Cutting a C₁₂H₁₀ hydrocarbon with one square and one pentagon into fragments: lower bounds in the Hubbard model

The molecule is C₁₂H₁₀, with the SMILES C=CC(=C)C=C1C=C2C=CC2=C1. Its 12 carbons, numbered in that order, have one π orbital each, and the 13 bonds are 1–2–3–4, 5–6–…–12, 3–5, 6–12 and 8–11. The Hamiltonian is H = −t Σ hᵢⱼ + U Σ nᵢ↑nᵢ↓, where hᵢⱼ = Σσ (c†ᵢσ cⱼσ + h.c.) hops along a bond. Here t = 1 and U = 2, so energies are in units of t.

We bound E₀, the lowest energy of this finite lattice model with 12 π electrons, using interacting pieces of at most six atoms.

Bounds are rounded outwards (lower ones down, upper ones up, after a tiny safety margin that can shift even round values), unless marked “about”. Gaps and percentages come from the printed numbers.

From above, the best determinant found, which breaks spin symmetry with |n↑ − n↓| up to 0.64, gives −9.266 and a Lanczos vector of spin 0 over 853,776 determinants gives E₀ ≤ −10.168, with a hopping energy of −14.2. For a lower bound, put xᵢ = nᵢ − 1 and qᵢ = xᵢ²/2. Since Σxᵢ = 0, the on-site terms equal 2Σqᵢ, and any multiple μΣxᵢ can be subtracted. If H is cut into pieces, E₀ is at least the sum of their lowest eigenvalues, each taken over all electron numbers N and spins S (Anderson's bound).

Start with the bonds. Each term is shared equally among those of the 13 pieces that contain it. Here μ = 0. Like pieces share a row.

piece | how many | N, S | energy ≥
−h₁₂ + 2q₁ + q₂ | 1 | 2, 0 | −1.38601
−h₂₃ + q₂ + (2/3)q₃ | 9 | 2, 0 | −1.62628
−h₃₄ + (2/3)q₃ + 2q₄ | 1 | 2, 0 | −1.44152
−h₈,₁₁ + (2/3)(q₈ + q₁₁) | 1 | 2, 0 | −1.69426
−h₉,₁₀ + q₉ + q₁₀ | 1 | 2, 0 | −1.56156

So E₀ ≥ −1.38601 − 9×1.62628 − 1.44152 − 1.69426 − 1.56156 = −20.71987. The pieces' ground states disagree: ⟨q₂⟩ is 0.162 in {1, 2} but 0.199 in {2, 3} (the symmetry-averaged trial state has 0.162). Moving a little of a term to the piece where it contributes the higher energy raises the sum.

The next table tunes the shares, then adds a free-electron piece that spans the whole graph (its minimum is −Σ|one-electron levels|), and then lets overlapping pieces trade terms Sᵢ·Sⱼ, xᵢxⱼ and longer hops that cancel in the sum. Each entry has its own tuned μ. A piece that lies inside a larger one is dropped. A linking piece is a bond that those rings miss, with its neighbours if that makes at most six.

pieces | how many | atoms in each | equal | tuned | free piece | trades | gap/hopping energy | seconds
bonds | 13 | 2 | −20.720 | −20.684 | −13.459 | −13.459 | 23% | 1.1
stars (an atom and its neighbours) | 10 | 3–4 | −12.957 | −11.715 | −11.484 | −11.380 | 8.5% | 2.1
connected triples | 18 | 3 | −14.353 | −13.459 | −12.084 | −11.965 | 13% | 3.9
squares and pentagons with linking pieces | 5 | 4–5 | −12.240 | −11.330 | −11.123 | −10.844 | 4.8% | 6.0
connected sets of four | 24 | 4 | −13.985 | −11.241 | −11.208 | −10.903 | 5.2% | 10
bonds with all their neighbours | 8 | 5–6 | −12.542 | −10.977 | −10.934 | −10.442 | 1.9% | 11

For the bonds with all their neighbours, the three steps remove 66%, 2% and 21% of the equal shares' gap. Without the free piece, the tuned bonds do worse than simply dropping U, which gives about −15.18.

Here is a whole certificate on the bonds with all their neighbours, with the shares from the column “free piece” rounded. Here μ = 0. One piece is left with no terms. Copies are images under the symmetry (7↔12, 8↔11, 9↔10). A piece's slack is its mean in the symmetry-averaged trial state less its bound.

piece | copies | N, S | energy ≥ | slack
−h₁₂ − 0.7h₂₃ − 0.35h₃₄ − 0.25h₃₅ + 2q₁ + 2.05q₂ + 0.85q₃ + 0.75q₄ − 0.1q₅ | 1 | 5, 1/2 | −2.081 | 0.027
−0.3h₂₃ − 0.65h₃₄ − 0.7h₃₅ − 0.2h₅₆ − 0.05q₂ + 1.15q₃ + 1.25q₄ + 1.5q₅ | 1 | 5, 1/2 | −1.542 | 0.124
−0.3h₅₆ − 0.55h₆₇ − 0.2h₆,₁₂ − 0.35h₇₈ + 0.3q₅ + q₆ + 1.95q₇ + 0.05q₈ − 0.05x₇ | 2 | 5, 1/2 | −1.131 | 0.170
0.05q₇ | 2 | 1, 1/2 | −0.001 | 0.009
−0.4(h₇₈ + h₁₁,₁₂) − 0.9(h₈₉ + h₁₀,₁₁) − 0.8h₈,₁₁ − 0.95h₉,₁₀ + 1.95(q₈ + q₁₁) + 2(q₉ + q₁₀) − 0.05(x₈ + x₁₁) + 0.05(x₉ + x₁₀) | 1 | 6, 0 | −3.159 | 0.163
−0.05(h₃₅ + h₉,₁₀) − 0.2(h₅₆ + h₈,₁₁) − 0.25(h₆₇ + h₆,₁₂ + h₇₈ + h₁₁,₁₂) − 0.1(h₈₉ + h₁₀,₁₁) + 0.05(x₇ + x₈ + x₁₁ + x₁₂) − 0.05(x₉ + x₁₀) | 1 | free | −1.930 | 0.134

So E₀ ≥ −2.081 − 1.542 − 2×1.131 − 2×0.001 − 3.159 − 1.930 = −10.976. The slacks of all copies add up to 0.806, which is this certificate's gap up to rounding, and 42% of that lies in the piece on {5, 6, 7, 8, 12} and its image. The best entry in the table of all the cuts gives −10.442 ≤ E₀ ≤ −10.168.